Comparing four minima of two electrons on charges 1, 1/2 and 1/2

Two electrons move in the continuum around fixed charges 1, 1/2 and 1/2. In atomic units Ĥ has their kinetic energy and all Coulomb energies, including C/R among the centres. E(R) is the lowest level of the symmetry named:
(a) X(1), X(2) and X(3) lie on a line in that order, with spacing R, with charges (1, 1/2, 1/2): ¹Σ⁺ (totally symmetric) of C∞v
(b) X(1), X(2) and X(3) lie on a line in that order, with spacing R, with charges (1/2, 1, 1/2): ¹Σg⁺ (totally symmetric) of D∞h
(c) X(1) and X(3) are each a distance R from X(2), at an angle of 90°, with charges (1/2, 1, 1/2): ¹A₁ of C2v
(d) X(1), X(2) and X(3) form an equilateral triangle of side R, with charges (1, 1/2, 1/2): ¹A₁ of C2v
How do their minima over R compare?

Bounds are rounded outwards (lower ones down, upper ones up). Differences between minima and their percentages come from the printed bounds.

At sizes chosen from an uncertified scan of each curve, correlated Gaussians give upper bounds. Lower bounds come from Bazley's projection of the repulsion, or from Temple's inequality weighted by the inverse kinetic energy, with Bazley's bound on the next level of the same symmetry. Near each minimum:

curve | C | enclosures of E at sizes R
(a) | (1/4)/1 + (1/2)/1 + (1/2)/2 = 1 | [−0.83664436, −0.83663744] at 1.462, [−0.83665662, −0.83665045] at 1.47, [−0.83664658, −0.83663982] at 1.483
(b) | 2·(1/2)/1 + (1/4)/2 = 1.125 | [−0.87532265, −0.87532156] at 1.617, [−0.87532425, −0.87532320] at 1.62, [−0.875322511, −0.875321621] at 1.625
(c) | 2·(1/2)/1 + (1/4)/1.414 ≈ 1.177 | [−0.88851605, −0.88851375] at 1.616, [−0.88852050, −0.88851814] at 1.62, [−0.88851680, −0.88851438] at 1.629
(d) | (1/4)/1 + 2·(1/2)/1 = 1.25 | [−0.88757230, −0.88756968] at 1.685, [−0.88757578, −0.88757366] at 1.69, [−0.88757223, −0.88756997] at 1.697

Scaling lengths by R turns R²Ĥ into a kinetic energy plus R times a fixed potential, so R²E is concave and lies above its chords. The chords through those sizes bound the minimum, and chords through further ones, which are not listed, show that E is higher in the rest of the range given. Where that range is open at one end or both, bounds without the electrons' repulsion cover what remains. A minimum over less than all R may be only local.

curve | sizes solved | range | R at the minimum | minimum | above (c)
(a) | 14 | R ≤ 6.5 | 1.462 to 1.483 | [−0.8366682, −0.83665045] | [0.05184994, 0.05187515] (±0.024%)
(b) | 16 | R ≤ 11 | 1.617 to 1.625 | [−0.8753256, −0.87532320] | [0.01319254, 0.01320240] (±0.037%)
(c) | 14 | R ≤ 8 | 1.616 to 1.629 | [−0.8885256, −0.88851814] | —
(d) | 14 | R ≤ 8 | 1.685 to 1.697 | [−0.8875781, −0.88757366] | [0.00094004, 0.00095194] (±0.63%)

The minima are ordered (c) < (d) < (b) < (a). At R = 1.62, (c) is at least 0.00094004 below each of the others anywhere in its range. Nothing is proved about other shapes.